Contact forces on a line: energy bounds for AAABBB with masses 1 : 4

Particles on a continuous line, at zero total momentum, have H = Σpᵢ²/2mᵢ − Σgᵢⱼ δ(xᵢ − xⱼ), with ħ = 1, masses m_A = 1 and m_B = 4, and couplings g_AA = 0, g_AB = 1 and g_BB = 3. Like particles are bosons. Bound the bottom E of the spectrum of AAABBB, and test its stability.

Bounds given as decimals are rounded outwards (lower ones down, upper ones up), and decimal values of ε down. Percentages come from the printed numbers.

Pairs. If the kinetic energy is shared out as Σaᵢⱼpᵢⱼ², with pᵢⱼ conjugate to xᵢ − xⱼ, each attractive pair contributes at least −g²/4a. With μ the reduced mass, the naive a = 1/(10μ) drops the pairs' overall motion, and Hall and Post's a = (mᵢ + mⱼ)/(2μΣm) does not. Their optimized version also mixes spectators' momenta into each pᵢⱼ (particles are numbered alphabetically). Percentages are gaps to the best upper bound, relative to its size.
The attractive pairs AB and BB get a = (1/8, 1/20) and E ≥ 9 × (−2) + 3 × (−45) = −153 (229%), or a = (5/24, 2/15) and E ≥ 9 × (−6/5) + 3 × (−135/8) = −2457/40 (32%). With p₁₄ = (p₁ − p₄)/2 − (57/131)(p₂ + p₃) − (60/131)(p₅ + p₆) and p₄₅ = (p₄ − p₅)/2, the shares can be a = (0.19048, 0.16532), rounded down, and E ≥ −52.65 (13%).

Orderings. Cut space into the orderings of the particles, and split each contact's g into shares y and y′ for the two orderings that meet there. In one ordering, give the particles numbers u that step up by y from left to right. Completing the squares |∂ᵢΨ + 2mᵢuᵢΨ|², with Σmu shifted to 0, absorbs those shares and leaves the energy ε = −2[Σmu² − (Σmu)²/Σm], so E ≥ min ε. One choice is y = g/2. Another is Barta's, 2mᵢuᵢ = −∂ᵢ ln ψ for ψ = exp(−Σκᵢⱼ|xᵢ − xⱼ|) with κ = μg, and then ε is ψ's local energy. Mirror images are counted together.
Here κ = 0 (AA), 4/5 (AB) and 6 (BB).
ordering | ε for y = g/2 | 2mu from ψ | its ε
AAABBB | −276/5 | −12/5, −12/5, −12/5, −48/5, 12/5, 72/5 | −234/5
AABABB | −176/5 | −12/5, −12/5, −56/5, −4/5, 12/5, 72/5 | −242/5
AABBAB | −577/15 | −12/5, −12/5, −56/5, 4/5, 4/5, 72/5 | −1194/25
AABBBA | −892/15 | −12/5, −12/5, −56/5, 4/5, 64/5, 12/5 | −1122/25
ABAABB | −472/15 | −12/5, −64/5, −4/5, −4/5, 12/5, 72/5 | −1266/25
ABABAB | −106/5 | −12/5, −64/5, −4/5, 4/5, 4/5, 72/5 | −50
ABABBA | −577/15 | −12/5, −64/5, −4/5, 4/5, 64/5, 12/5 | −1178/25
ABBAAB | −169/5 | −12/5, −64/5, −4/5, 4/5, 4/5, 72/5 | −50
BAAABB | −412/15 | −72/5, −4/5, −4/5, −4/5, 12/5, 72/5 | −1338/25
BAABAB | −262/15 | −72/5, −4/5, −4/5, 4/5, 4/5, 72/5 | −1322/25
Halving is limited by AABBBA, where u = (0, 0, 1/2, 2, 7/2, 4) and E ≥ −2[82 − 28²/15] = −892/15 (28%). Barta's choice is limited by BAAABB, and gives E ≥ −1338/25 (15%).

Best shares. Maximizing min ε, with y + y′ ≥ g at each contact, is a convex problem, whose solution is rounded here. The last column compares its multipliers with the orderings' probabilities in the best one-term trial state, each rounded so that they add up to 1.
ordering | y | ε | probability
AAABBB | 0, 0, −0.021, 1.5, 1.5 | −46.50 | 0.171 / 0.158
AABABB | 0, −0.126, 1.021, 0.601, 1.5 | −46.51 | 0.077 / 0.073
AABBAB | 0, −0.14, 1.5, 0.399, 1.23 | −46.52 | 0.084 / 0.083
AABBBA | 0, −0.124, 1.5, 1.5, −0.23 | −46.51 | 0.429 / 0.447
ABAABB | −0.227, 1.126, 0, 0.615, 1.5 | −46.52 | 0.026 / 0.024
ABABAB | −0.241, 1.14, 0.482, 0.385, 1.242 | −46.52 | 0.028 / 0.028
ABABBA | −0.228, 1.124, 0.5, 1.5, −0.242 | −46.50 | 0.146 / 0.149
ABBAAB | −0.255, 1.5, 0.518, 0, 1.228 | −46.49 | 0.028 / 0.028
BAAABB | 1.227, 0, 0, 0.63, 1.5 | −46.51 | 0.005 / 0.005
BAABAB | 1.241, 0, 0.5, 0.37, 1.255 | −46.49 | 0.006 / 0.005
So E ≥ −46.52, and with six decimals in y, E ≥ −46.503 (0.060%, 0.08 s).

Upper bounds. The state exp(−Σ c × gap between neighbours) is continuous if each rate c depends only on the two groups that the gap separates, and an ordering then has weight Π1/c, as does its mirror image.
Barta's ψ has c = 12/5 (A|AABBB), 72/5 (B|AAABB), 24/5 (AA|ABBB), 76/5 (AB|AABB), 84/5 (BB|AAAB), 36/5 (AAA|BBB) and 16 (AAB|ABB), and the weighted mean of its ε gives E ≤ −46.42. Rates (2.6, 14, 5, 15, 17, 7.4, 16) give −46.434, and a sum of six such terms gives −46.475 (3.2 s).

Result. The same method bounds the fragments, whose energies are the break-up thresholds. For the whole cluster, −46.503 ≤ E ≤ −46.475. The thresholds obey E(AABBB) ≥ −42.989, E(ABBB) + E(AA) ≥ −39.488, E(BBB) + E(AAA) ≥ −36.000 and E(AAABB) ≥ −13.721, and the rest are no lower than the last, so AAABBB is stable by at least 3.4.